Quantum Max Cut on a graph with 10 vertices and 17 edges

On 10 qubits, hᵢⱼ = (1 − SWAPᵢⱼ)/2 projects on a singlet. Bound the top eigenvalue λ of Σ hᵢⱼ over the 17 edges 1–2, 1–10, 2–3, 2–5, 3–4, 3–10, 4–5, 4–6, 4–7, 5–6, 6–7, 6–9, 7–8, 7–10, 8–9, 8–10, 9–10.

Bounds are rounded outwards (lower ones down, upper ones up). Percentages come from the printed bounds, and the share of λ that the matching achieves is rounded down.

Any state's score bounds λ from below. A maximum cut, {1,3,5,7,9} | {2,4,6,8,10}, misses 4–6, 8–10, and scores 15/2 as a product state. Singlets on the matching 1–10, 2–5, 3–4, 6–9, 7–8 leave 1/4 on the other edges, and score 5 + 12/4 = 8.

From above, a star of d edges has Σh ≤ (d+1)/2, so the positive parts of 2⟨h⟩ − 1 form a fractional matching. Its dual, yᵢ + yⱼ ≥ 1 with y = 1/2 on every vertex, gives λ ≤ (17 + 5)/2 = 11.

Squares of Hermitian operators are nonnegative, and expand by h² = h and {hᵢⱼ, hᵢₖ} = (hᵢⱼ + hᵢₖ − hⱼₖ)/2.
  (3 − 2(h₁,₂ + h₁,₁₀))² = 9 − 6(h₁,₂ + h₁,₁₀) − 2h₂,₁₀, weight 34
  (7 − 4(h₁,₂ + h₂,₅) − 3h₂,₃)² = 49 − 26(h₁,₂ + h₂,₅) − 21h₂,₃ − 6(h₁,₃ + h₃,₅) − 8h₁,₅, weight 27
  (7 − 3(h₂,₃ + h₃,₁₀) − 4h₃,₄)² = 49 − 22.5(h₂,₃ + h₃,₁₀) − 28h₃,₄ − 6(h₂,₄ + h₄,₁₀) − 4.5h₂,₁₀, weight 15
  (9 − 4(h₃,₄ + h₄,₅ + h₄,₇) − 3h₄,₆)² = 81 − 34(h₃,₄ + h₄,₅ + h₄,₇) − 27h₄,₆ − 8(h₃,₅ + h₃,₇ + h₅,₇) − 6(h₃,₆ + h₅,₆ + h₆,₇), weight 14
  (2 − (h₂,₅ + h₄,₅ + h₅,₆))² = 4 − 2(h₂,₅ + h₄,₅ + h₅,₆) − 0.5(h₂,₄ + h₂,₆ + h₄,₆), weight 102
  (4 − h₄,₆ − 2(h₅,₆ + h₆,₇ + h₆,₉))² = 16 − 4h₄,₆ − 7(h₅,₆ + h₆,₇ + h₆,₉) − (h₄,₅ + h₄,₇ + h₄,₉) − 2(h₅,₇ + h₅,₉ + h₇,₉), weight 66
  (10 − 4(h₄,₇ + h₆,₇) − 5h₇,₈ − 3h₇,₁₀)² = 100 − 40(h₄,₇ + h₆,₇) − 47.5h₇,₈ − 31.5h₇,₁₀ − 8h₄,₆ − 10(h₄,₈ + h₆,₈) − 6(h₄,₁₀ + h₆,₁₀) − 7.5h₈,₁₀, weight 9
  (5 − 3(h₇,₈ + h₈,₉ + h₈,₁₀))² = 25 − 12(h₇,₈ + h₈,₉ + h₈,₁₀) − 4.5(h₇,₉ + h₇,₁₀ + h₉,₁₀), weight 36
  (5 − 3(h₆,₉ + h₈,₉) − 2h₉,₁₀)² = 25 − 13.5(h₆,₉ + h₈,₉) − 10h₉,₁₀ − 4.5h₆,₈ − 3(h₆,₁₀ + h₈,₁₀), weight 31
  (10 − 5h₁,₁₀ − 4h₃,₁₀ − 3(h₇,₁₀ + h₉,₁₀) − 2h₈,₁₀)² = 100 − 45h₁,₁₀ − 38h₃,₁₀ − 30(h₇,₁₀ + h₉,₁₀) − 21h₈,₁₀ − 10h₁,₃ − 7.5(h₁,₇ + h₁,₉) − 5h₁,₈ − 6(h₃,₇ + h₃,₉) − 4h₃,₈ − 3(h₇,₈ + h₈,₉) − 4.5h₇,₉, weight 15
  (3 − 2(h₄,₅ + h₄,₆ + h₅,₆))² = 9 − 6(h₄,₅ + h₄,₆ + h₅,₆), weight 26
The weighted sum is ≥ 0, with constant 34×9 + 27×49 + 15×49 + 14×81 + 102×4 + 66×16 + 9×100 + 36×25 + 31×25 + 15×100 + 26×9 = 9271. Dropping non-edges, each coefficient of −h should reach 906:
  1–2: 34×6 + 27×26 = 906
  1–10: 34×6 + 15×45 = 879, short by 27
  2–3: 27×21 + 15×22.5 = 904.5, short by 1.5
  2–5: 27×26 + 102×2 = 906
  3–4: 15×28 + 14×34 = 896, short by 10
  3–10: 15×22.5 + 15×38 = 907.5
  4–5: 14×34 + 102×2 + 66×1 + 26×6 = 902, short by 4
  4–6: 14×27 + 102×0.5 + 66×4 + 9×8 + 26×6 = 921
  4–7: 14×34 + 66×1 + 9×40 = 902, short by 4
  5–6: 14×6 + 102×2 + 66×7 + 26×6 = 906
  6–7: 14×6 + 66×7 + 9×40 = 906
  6–9: 66×7 + 31×13.5 = 880.5, short by 25.5
  7–8: 9×47.5 + 36×12 + 15×3 = 904.5, short by 1.5
  7–10: 9×31.5 + 36×4.5 + 15×30 = 895.5, short by 10.5
  8–9: 36×12 + 31×13.5 + 15×3 = 895.5, short by 10.5
  8–10: 9×7.5 + 36×12 + 31×3 + 15×21 = 907.5
  9–10: 36×4.5 + 31×10 + 15×30 = 922
Since h ≤ 1, λ ≤ (9271 + 94.5)/906 < 10.3372.

Diagonalization certifies 9.69841 ≤ λ ≤ 9.69842. Measured from the lower end, the stars are 13% off and these squares 6.6%. At level k of a hierarchy, a semidefinite program finds the best sum of squares of degree-k polynomials in Paulis or swaps:
  Pauli level 1 (45 moments): λ ≤ 14.0001, 44% off
  swap level 1 (675 moments, 0.2 s): λ ≤ 9.7918, 0.96% off
  Pauli level 2 (675 moments, 0.5 s): λ ≤ 9.7239, 0.26% off
  swap level 1 plus products of two edges (2893 moments, 14 s): λ ≤ 9.69842, <0.001% off

Uncertified ⟨h⟩ at swap level 1 (in brackets, the top eigenstate): 0.71 (0.70) on 1–2, 0.72 (0.73) on 1–10, 0.63 (0.64) on 2–3, 0.62 (0.60) on 2–5, 0.70 (0.68) on 3–4, 0.62 (0.63) on 3–10, 0.67 (0.69) on 4–5, 0.11 (0.07) on 4–6, 0.54 (0.54) on 4–7, 0.62 (0.60) on 5–6, 0.62 (0.65) on 6–7, 0.68 (0.67) on 6–9, 0.70 (0.68) on 7–8, 0.50 (0.50) on 7–10, 0.74 (0.77) on 8–9, 0.12 (0.09) on 8–10, 0.48 (0.46) on 9–10. The relaxation puts 12.018 on the 36 pairs within {2…10}, where a total spin ≥ 1/2 allows (9 − 1)(9 + 3)/8 = 12. That constraint alone gives 9.7885, closing 4% of the gap.

Total spin 5 scores 0. For each lower total spin S, the top eigenvalue, and its bound from swap level 1 with ⟨hS²⟩ = S(S+1)⟨h⟩ imposed:
  S = 4, irrep [9,1], dimension 10 − 1 = 9: 3.349; bound 3.351
  S = 3, irrep [8,2], dimension 45 − 10 = 35: 5.972; bound 6.120
  S = 2, irrep [7,3], dimension 120 − 45 = 75: 7.890; bound 8.086
  S = 1, irrep [6,4], dimension 210 − 120 = 90: 9.136; bound 9.314
  S = 0, irrep [5,5], dimension 252 − 210 = 42: 9.698; bound 9.780
Only S = 0 has a bound reaching λ.

By the printed squares alone, the matching achieves 8/10.3372 ≥ 77.3% of λ.